Raising a lower bound with batches of operators: 3 electrons in 5 orbitals of ScH⁻ with its Sc–H bond stretched to 3.20 Å

ScH⁻, with its Sc–H bond stretched from 1.78 to 3.20 Å. It lies along z. We keep 3 electrons in 5 localized ROHF/def2-SVP orbitals of the doublet, and freeze the other 20. Filled in the mean field: 1 = s(Sc). Half filled: 2 = dyz(Sc). Empty: 3 = d(Sc), 4 = outer s(Sc), 5 = outer py(Sc). Outer orbitals lie beyond the valence shells.

Let a_p and b_p remove an up and a down electron from orbital p, and E_pq = a_p†a_q + b_p†b_q. Then H = Σ h_pq E_pq + ½ Σ (pq|rs) (E_pq E_rs − δ_qr E_ps) is defined by these rounded integrals, with h_pq = h_qp and (pq|rs) = (qp|rs) = (rs|pq). Any others are set to zero. That can drop small repulsion integrals, apart from their mean field, which we add to h. With that and the rounding, this H is only a model of the active space. Energies are in millihartree.
h11 = −542, h22 = −714, h33 = −686, h44 = −281, h55 = −437, h13 = 8, h14 = 126, h25 = −2, h34 = −4
(11|11) = 218, (11|22) = 271, (11|33) = 266, (11|44) = 165, (11|55) = 231, (22|22) = 591, (22|33) = 542, (22|44) = 205, (22|55) = 308, (33|33) = 544, (33|44) = 202, (33|55) = 298, (44|44) = 139, (44|55) = 172, (55|55) = 268
(12|12) = 8, (13|13) = 8, (14|14) = 23, (15|15) = 51, (23|23) = 12, (24|24) = 5, (25|25) = 18, (34|34) = 6, (35|35) = 9, (45|45) = 11
(11|14) = −43, (11|25) = −3, (22|13) = −8, (22|14) = −86, (22|25) = 31, (22|34) = 6, (33|13) = −6, (33|14) = −83, (33|25) = 27, (33|34) = 4, (44|14) = −23, (55|13) = −8, (55|14) = −51, (55|34) = 5
(12|15) = −8, (12|24) = −6, (12|45) = 3, (13|25) = −3, (13|34) = −6, (15|24) = 4, (15|35) = −12, (15|45) = −19, (24|45) = −2, (35|45) = 5

E₀ is the lowest energy of this finite-basis H for 3 electrons with total spin 1/2. ⟨H⟩ is linear in the moments γ_pq = ⟨E_pq⟩ and Γ(pq|rs) = ⟨E_pq E_rs⟩ − δ_qr γ_ps, the spin-free one- and two-electron reduced density matrices (RDMs). As H is real, we can take the state to be real, with γ_pq = γ_qp and Γ(pq|rs) = Γ(rs|pq) = Γ(qp|sr). Minimizing ⟨H⟩ over all values of the moments that meet a chosen set of necessary conditions is a semidefinite program, and gives a lower bound (the variational 2-RDM method, or bootstrap).

Our operators are the excitations E_pq, the triplet excitations M_pq = √6 b_p†a_q, the singlet pairs S_pq = b_q a_p + b_p a_q, the triplet pairs T_pq = √6 a_q a_p, the hole pairs S† and T†, and c_p = √2 a_p and c†. The square roots only clear fractions. Averaging a state over all directions of its spin leaves γ and Γ unchanged, so we always do so, for trial states too. Then γ and Γ determine the averages of our operators' products.

The N-representability conditions that we impose are:
- Sum rules, two for the number of electrons and one for the total spin: Σ γ_pp = 3, Σ_r Γ(pq|rr) = 2γ_pq and Σ Γ(pq|qp) = 0.
- Box bounds: 0 ≤ γ_pp ≤ 2, 0 ≤ Γ(pp|qq) ≤ 4, and any other γ is within ±1 and Γ within ±2.
- ⟨A†A⟩ ≥ 0 for each single operator A above.
- The square O†O has ⟨O†O⟩ ≥ 0 for every real combination O of the operators in a chosen basis, so that their moment matrix ⟨A†B⟩ is positive semidefinite. It has a block for each type of operator, and the constant 1 counts as type E. Complete blocks give the P (S, T), Q (S†, T†) and G (E, M) conditions.

This H is small enough to diagonalize, so we do that first. To make a trial state, we take the main kets of the exact lowest state, and optimize and round their amplitudes. This trial state, which we don't normalize, gives an upper bound. In its kets, pq creates the singlet pair a_p†b_q† + a_q†b_p†, pp creates a_p†b_p†, and a lone p creates a_p†.
ψ = 100|11 2⟩ − 16|55 2⟩ − 6|44 2⟩ + 4|12 4⟩ − 3|22 5⟩ + 2|13 5⟩ − |13 2⟩ − |33 2⟩
Its energy is U ≈ −1056.213, and its correlation energy, counted from its first ket, is 10.2. The orbitals hold 1.94, 1.00, 0.00, 0.01 and 0.05 electrons. By the gap we mean U minus the lower bound, and by a gain or loss a rise or fall of the lower bound. We also solve with complete blocks beforehand, and use that bound and E₀ to judge our progress and decide when to stop.

We start with these operators in the basis:
Complete blocks: E, M, S†, T†
The bound is then −1065.43.

For a large molecule, one solve for each operator is too slow, so here we add batches of up to 4. A candidate is an operator or small group that would give its block a negative eigenvalue at the minimizer, and its square is that of the lowest eigenvector. In each round we shortlist up to 80 candidates, by cheap estimates that use ψ. Choices are made before rounding, and ties or very near ties are broken arbitrarily. Gains, losses and computed bounds follow from the rounded gaps, so a very small gain or loss shows as zero. Moments, matrix entries, weights and other diagnostics are each rounded from unrounded values, so they can disagree in the last digits, or show as zero when small. Numbers are computed in floating point unless they are called proved. Proved bounds are rounded outwards, and the windows between them come from the printed numbers, as do percentages. By the minimizer we mean the optimal moments, taken near their analytic centre if they aren't unique.

If a square averages to −v at the minimizer, forcing it up to zero should raise the bound by about kv²/2, where k is its stiffness. A new operator often gains more than that, since it allows other squares too. One extra solve gives the stiffness of every square: 1/k = gᵀ(∇²Φ)⁻¹g, where g is the gradient of that average with respect to the independent moments, and Φ = −μ Σ log det is the interior-point solver's barrier, summed over the blocks and scalar inequalities, at the central path's point with μ = gap/200.

Candidates can overlap, if they push the minimizer the same way. With C_ij = g_iᵀ(∇²Φ)⁻¹g_j, the overlap of two is C_ij/√(C_ii C_jj), and a batch's joint estimate is the maximum of w·v − wᵀCw/2 over weights w ≥ 0. We fill batches in several ways: by violation per operator, by estimate per operator, by whatever adds most to the joint estimate per operator, and by estimate within each of the two most promising blocks, if that gives a full batch that is new. To offset the factors √6, we divide the violations in blocks M, T and T† by 3 before comparing them. We then solve again for each batch and keep the best. The gains of single candidates and pairs are shown only for comparison, and the pairs are mostly those with the lowest and highest overlaps.

The dual solution is a certificate: it writes ⟨H⟩ as the bound plus nonnegative terms, such as weighted squares. A term's slack is its value in ψ, so the slacks add up to the gap and show where the bound, or ψ, falls short. In a tight certificate, an operator's square can therefore have a large weight only if the operator nearly annihilates ψ. A certificate's split into squares isn't unique, so squares that we quote in different places can come from different splits.

Round 1. The gap is 9.22.
Slack in each block or other part of the certificate, leaving out any that rounds to zero: single operators 0.1, E 4.7, M 3.3, S† 1.1.
Terms with most slack, taking at most one from each block: the square of E25 − 0.84 E11 − 0.77 E55 + 1.54 + … with weight 18 has 1.4; the square of M25 − 0.44 M11 − 0.29 M52 − 0.2 M55 + … with weight 4.1 has 1.3; the square of S11† + 0.22 S55† + 0.13 S22† + 0.11 S44† + … with weight 18 has 1.1.
The off-diagonal moments that lower the minimizer's energy most, relative to ψ, are Γ(25|25) = −0.25 (0.00 in ψ; coefficient 18 in ⟨H⟩, counting every term with this moment), Γ(23|23) = −0.30 (0.00 in ψ; coefficient 12 in ⟨H⟩) and Γ(14|22) = −0.017 (−0.036 in ψ; coefficient −172 in ⟨H⟩).
The candidates in any of the batches:
add | lowest eigenvector of the enlarged matrix | eigenvalue −v | eigenvector's square in ψ | k | kv²/2 | gain
S11, S44 | S44 + 0.1 S11 | −0.043 | 0.0082 | 470 | 0.43 | 0.46
S11, S55 | S55 + 0.2 S11 | −0.065 | 0.0040 | 200 | 0.42 | 0.50
S22, S33 | 0.7 S22 + 0.7 S33 | −0.61 | 0.002 | 33 | 6.1 | 2.49
S22, S55 | 0.7 S22 + 0.7 S55 | −0.45 | 0.047 | 72 | 7.3 | 2.85
Some pairs of them:
one | other | overlap | gain from both
S11, S44 | S22, S33 | 0.00 | 3.64
S11, S44 | S22, S55 | 0.12 | 4.00
S11, S55 | S22, S33 | −0.02 | 6.35
The batches:
filled by | candidates | sum of estimates | joint estimate | gain
most violated | S22, S33; S11, S55 | 6.52 | 6.7 | 6.35
highest estimates | S22, S55; S11, S44 | 7.73 | 7.5 | 4.00
best joint estimate | S22, S55; S11, S44 | 7.73 | 7.5 | 4.00
We keep S11, S22, S33 and S55. To see why S55 and S11 go together, note that S55|55 2⟩ = S11|11 2⟩. These kets have amplitudes −16 and 100 in ψ, so they cancel in S55 + 0.16 S11. Its square averages to 0 in ψ, against 0.10 for S55 alone. The new certificate has S11 in the square of S55 + 0.33 S33 + 0.31 S22 + 0.19 S11, with weight 14, and its cross terms with S11 supply 11 of the coefficient 51 of Γ(15|15) in ⟨H⟩.

Round 2. The gap is 2.869.
Slack by part: box bounds 0.02, single operators 0.19, E 1.61, M 0.72, S 0.10, S† 0.23.
Terms with most slack: the square of E15 − 0.43 E12 − 0.41 E54 + 0.39 E24 + … with weight 32 has 0.6; the square of S11† + 0.18 S55† + 0.09 S44† − 0.08 S25† + … with weight 16 has 0.23.
The candidates in any of the batches:
add | eigenvector | −v | in ψ | k | kv²/2 | gain
S13 | 0.7 S22 − 0.7 S13 + 0.2 S33 + … | −0.010 | 0.0047 | 57 | 0.003 | 0.006
S14 | 0.7 S14 − 0.7 S33 + 0.1 S22 − 0.04 S55 + … | −0.0064 | 0.0049 | 230 | 0.005 | 0.015
S25 | 0.7 S25 − 0.5 S55 + 0.3 S22 − 0.3 S33 + … | −0.020 | 0.011 | 74 | 0.015 | 0.073
S34 | 0.7 S34 + 0.6 S22 + 0.4 S55 − 0.2 S33 + … | −0.027 | 0.0014 | 10 | 0.004 | 0.025
S44 | 0.7 S44 + 0.6 S22 + 0.3 S55 + 0.1 S11 + … | −0.21 | 0.003 | 23 | 0.51 | 0.920
T14, T25 | T14 + 0.3 T25 | −0.0057 | 0.0078 | 1600 | 0.026 | 0.040
T15, T23, T24 | 0.6 T23 − 0.6 T15 + 0.4 T24 | −0.032 | 0.0035 | 130 | 0.067 | 0.092
Some pairs of them:
one | other | overlap | gain from both
S13 | S34 | −0.21 | 0.037
S13 | T15, T23, T24 | 0.24 | 0.096
S14 | T15, T23, T24 | −0.11 | 0.117
S25 | S34 | 0.22 | 0.099
The batches:
filled by | candidates | sum of estimates | joint estimate | gain
most violated | S44; S34; S25; S13 | 0.532 | 0.58 | 1.177
highest estimates | S44; T15, T23, T24 | 0.577 | 0.57 | 1.001
best joint estimate | S44; S25; T14, T25 | 0.551 | 0.61 | 1.034
block S only | S44; S25; S14; S34 | 0.534 | 0.58 | 1.327
We keep S14, S25, S34 and S44.

Round 3. The gap is 1.542.
Terms with most slack: the square of E15 − 0.39 E12 − 0.39 E54 + 0.29 E53 + … with weight 30 has 0.25; the square of M14 + 0.2 M55 + 0.16 M33 + 0.09 M22 + … with weight 27 has 0.21; the square of S33 + 0.77 S22 + 0.75 S55 − 0.52 S14 + … with weight 8.7 has 0.17.
The candidates in any of the batches:
add | eigenvector | −v | in ψ | k | kv²/2 | gain
S12, S15, S24 | 0.9 S24 + 0.5 S15 − 0.1 S12 | −0.020 | 0.0077 | 670 | 0.13 | 0.123
S12, S24, S35 | 0.8 S24 + 0.5 S35 − 0.1 S12 | −0.022 | 0.010 | 200 | 0.048 | 0.044
S13 | 0.7 S13 − 0.6 S22 − 0.4 S25 − 0.2 S34 + … | −0.024 | 0.0006 | 120 | 0.035 | 0.122
T14, T25 | T14 + 0.2 T25 | −0.0039 | 0.0065 | 5500 | 0.042 | 0.060
T15, T45 | 0.9 T15 + 0.4 T45 | −0.0048 | 0.00093 | 4100 | 0.047 | 0.066
Some pairs of them:
one | other | overlap | gain from both
S12, S15, S24 | T14, T25 | 0.29 | 0.150
S12, S15, S24 | T15, T45 | 0.01 | 0.198
S12, S24, S35 | S13 | 0.38 | 0.143
S13 | T15, T45 | 0.06 | 0.184
The batches:
filled by | candidates | sum of estimates | joint estimate | gain
most violated | S13; S12, S24, S35 | 0.083 | 0.060 | 0.143
highest estimates | S12, S15, S24; S13 | 0.165 | 0.16 | 0.224
best joint estimate | S12, S15, S24; S13 | 0.165 | 0.16 | 0.224
block T only | T15, T45; T14, T25 | 0.089 | 0.088 | 0.127
We keep S12, S13, S15 and S24. Note that S24|12 4⟩ = S12|11 2⟩. These kets have amplitudes 4 and 100 in ψ, so they cancel in S24 − 0.04 S12. Its square averages to 0.0031 in ψ, against 0.0050 for S24 alone. The new certificate has S12 in the square of S15 + 0.39 S24 − 0.04 S12, with weight 20, and its cross terms with S12 supply −1.7 of the coefficient −6 of Γ(11|25) in ⟨H⟩.

Round 4. The gap is 1.318.
The candidates in any of the batches:
add | eigenvector | −v | in ψ | k | kv²/2 | gain
S23 | 0.7 S23 − 0.5 S24 − 0.4 S15 + 0.08 S12 | −0.013 | 0.0034 | 310 | 0.026 | 0.039
S35 | 0.9 S35 + 0.4 S24 − 0.2 S15 − 0.08 S12 | −0.0046 | 0.0025 | 430 | 0.005 | 0.020
T12, T15, T24 | 0.8 T24 − 0.6 T15 − 0.04 T12 | −0.020 | 0.0071 | 630 | 0.13 | 0.092
T15, T24 | 0.7 T24 − 0.7 T15 | −0.016 | 0.0083 | 670 | 0.086 | 0.074
Some pairs of them:
one | other | overlap | gain from both
S23 | S35 | 0.18 | 0.058
S23 | T12, T15, T24 | 0.02 | 0.119
S23 | T15, T24 | 0.01 | 0.103
S35 | T12, T15, T24 | 0.05 | 0.104
The batches:
filled by | candidates | sum of estimates | joint estimate | gain
most violated | S23; S35; T15, T24 | 0.117 | 0.11 | 0.118
highest estimates | T12, T15, T24; S23 | 0.156 | 0.15 | 0.119
best joint estimate | T12, T15, T24; S23 | 0.156 | 0.15 | 0.119
We keep S23, T12, T15 and T24. Since S23 takes an electron from the nearly empty d(Sc), it nearly annihilates ψ, and its square averages to only 0.0002 there. The new certificate has S23 in the square of S23 − 0.04 S15 + …, with weight 37, and its cross terms with S23 supply −2.7 of the coefficient −6 of Γ(13|52) in ⟨H⟩.

With 16 operators added, the bound is −1057.412 and the gap is 1.199. We stop here, because little is left to gain in this way.

To judge what completing one block would gain, we can add up kv²/2 over the negative eigenvectors that it would have at the last minimizer:
block | lowest eigenvalue | Σ kv²/2 | gain
S | −0.0077 | 0.007 | 0.016
T | −0.0094 | 0.012 | 0.153
Completing every block, which gives all of P, Q and G, would leave a gap of 0.862. Adding the T1 and T2 conditions as well, ⟨O†O + OO†⟩ ≥ 0 for every cubic O, would leave 0.139.

The sum-of-squares certificate for the conditions that we chose, rounded to rational numbers and verified in exact arithmetic, proves E₀ ≥ −1057.413. These are some of its main squares:
weight | operator | slack
81 | E11 + 0.96 E44 + 0.93 E55 − 1.91 + … | 0.11
51 | E15 + 0.17 E51 + 0.13 E24 − 0.12 E12 + … | 0.10
30 | M14 + 0.31 M55 + 0.1 M44 + 0.08 M22 + … | 0.16
24 | M15 + 0.19 M53 − 0.16 M51 − 0.16 M23 + … | 0.03
10 | S44 + 0.75 S55 + 0.19 S11 − 0.12 S34 + … | 0.01
2.9 | S11† + 0.28 S22† + 0.16 S55† − 0.08 S25† + … | 0.02
The sum E11 + E55 counts the electrons in s(Sc) and outer py(Sc) together, and that number fluctuates much less than its parts: its variance is 0.018 in ψ, against 0.12 for E11 alone.

With the trial state, we have proved −1057.413 ≤ E₀ ≤ −1056.213, a window of 1.200, or 12% of ψ's correlation energy. Our earlier diagonalization gave E₀ ≈ −1056.337, so the lower bound is off by 1.076 and the upper by 0.124.